Spectral gap of a quantum graph with nine vertices and 15 wires

The wires are AB, AD, AH, BG, BI, DE, DF, EG, EH, FG of length 1; BC, CD, CH, CI, FI of length 2. The Hamiltonian is −d²/dx², with ψ continuous and outgoing slopes that add up to zero at each vertex, so λ₁ = 0. Bound the gap λ₂. Does deleting a wire raise it or lower it?

Bounds are rounded outwards (lower ones down, upper ones up). Percentages and ratios come from the printed bounds.

No single cut disconnects the graph, so rearrangement compares it with a ring of the same length 20: λ₂ ≥ π²/100 ≥ 0.0986.

From above, take ψ linear on each wire, with A = −5, B = 3, C = 10, D = −7, E = −10, F = −5, G = −6, H = −6, I = 10.

wire | ℓ | ∫ψ′² | ∫ψ | ∫ψ²
AB | 1 | 64 | −1 | 19/3
AD | 1 | 4 | −6 | 109/3
AH | 1 | 1 | −11/2 | 91/3
BC | 2 | 49/2 | 13 | 278/3
BG | 1 | 81 | −3/2 | 9
BI | 1 | 49 | 13/2 | 139/3
CD | 2 | 289/2 | 3 | 158/3
CH | 2 | 128 | 4 | 152/3
CI | 2 | 0 | 20 | 200
DE | 1 | 9 | −17/2 | 73
DF | 1 | 4 | −6 | 109/3
EG | 1 | 16 | −8 | 196/3
EH | 1 | 16 | −8 | 196/3
FG | 1 | 1 | −11/2 | 91/3
FI | 2 | 225/2 | 5 | 50
all | 20 | 1309/2 | 3/2 | 2534/3

With its mean removed, λ₂ ≤ (1309/2)/(2534/3 − (3/2)²/20) = 157080/202693 ≤ 0.7750.

On all such functions, ∫ψ′² − 0.75∫ψ² has the diagonal (2.25, 2.25, 0, 2.25, 2.25, 1.5, 2.25, 1.5, 0.75) and the off-diagonals −1.125 for ℓ = 1 and −0.75 for ℓ = 2. Of its pivots 2.25, 1.69, −0.333, 4.50, 1.97, 1.18, 0.818, 1.64, 0.166, one is negative, so these functions' gap exceeds 0.75. The rest of a general ψ vanishes at the vertices, adds its energy without a cross term, and costs at least π²/4. By Cauchy–Schwarz, 1/λ₂ ≤ 1/0.75 + 4/π², so λ₂ ≥ 0.5751. Dividing the wires into equal elements, the same two arguments give:

length | nodes | lower | upper | width/upper | time
1 | 14 | 0.668 | 0.717 | 6.8% | 2 ms
1/2 | 34 | 0.675 | 0.688 | 1.9% | 2 ms
1/4 | 74 | 0.6771 | 0.6801 | 0.44% | 4 ms
1/8 | 154 | 0.67749 | 0.67823 | 0.11% | 20 ms

On a wire of length ℓ, a solution of energy k² is fixed by its end values, which allows an exact count. The number of levels below k² is Σ⌊kℓ/π⌋ plus the number of negative Gaussian pivots of the vertex matrix with diagonal Σ cot kℓ and off-diagonals −1/sin kℓ.

Here every kℓ is below π, so only the pivots count.

k | pivots, A to I | count
0.82317 | 2.78, 2.04, −0.796, 4.05, 2.32, 1.23, 0.257, 1.89, 0.00025 | 1
0.82318 | 2.78, 2.04, −0.797, 4.05, 2.32, 1.23, 0.257, 1.89, −5.5×10⁻⁵ | 2

The count alone gives 0.677608 ≤ λ₂ ≤ 0.677626, and its lower bound is 6.9 times the first one.

Deleting a wire removes both a connection and some length. The same count is repeated for each wire.

deleted | trial ψ at its vertices | new λ₂ ≥ | new λ₂ ≤ | change of midpoint
CD | 10, −7 | 0.53376 | 0.53377 | −21%
CH | 10, −6 | 0.53585 | 0.53586 | −21%
FI | −5, 10 | 0.56298 | 0.56299 | −17%
BG | 3, −6 | 0.51878 | 0.51879 | −23%
AB | −5, 3 | 0.50227 | 0.50228 | −26%
BC | 3, 10 | 0.62617 | 0.62619 | −7.6%
BI | 3, 10 | 0.49632 | 0.49633 | −27%
EG | −10, −6 | 0.55707 | 0.55708 | −18%
EH | −10, −6 | 0.55047 | 0.55048 | −19%
DE | −7, −10 | 0.69372 | 0.69373 | +2.4%
AD | −5, −7 | 0.66515 | 0.66516 | −1.8%
DF | −7, −5 | 0.50094 | 0.50095 | −26%
AH | −5, −6 | 0.62601 | 0.62602 | −7.6%
FG | −5, −6 | 0.64106 | 0.64108 | −5.4%
CI | 10, 10 | 0.55240 | 0.55241 | −18%

Among these, the largest rise is 2.4%, for DE, and the largest fall is 27%, for BI.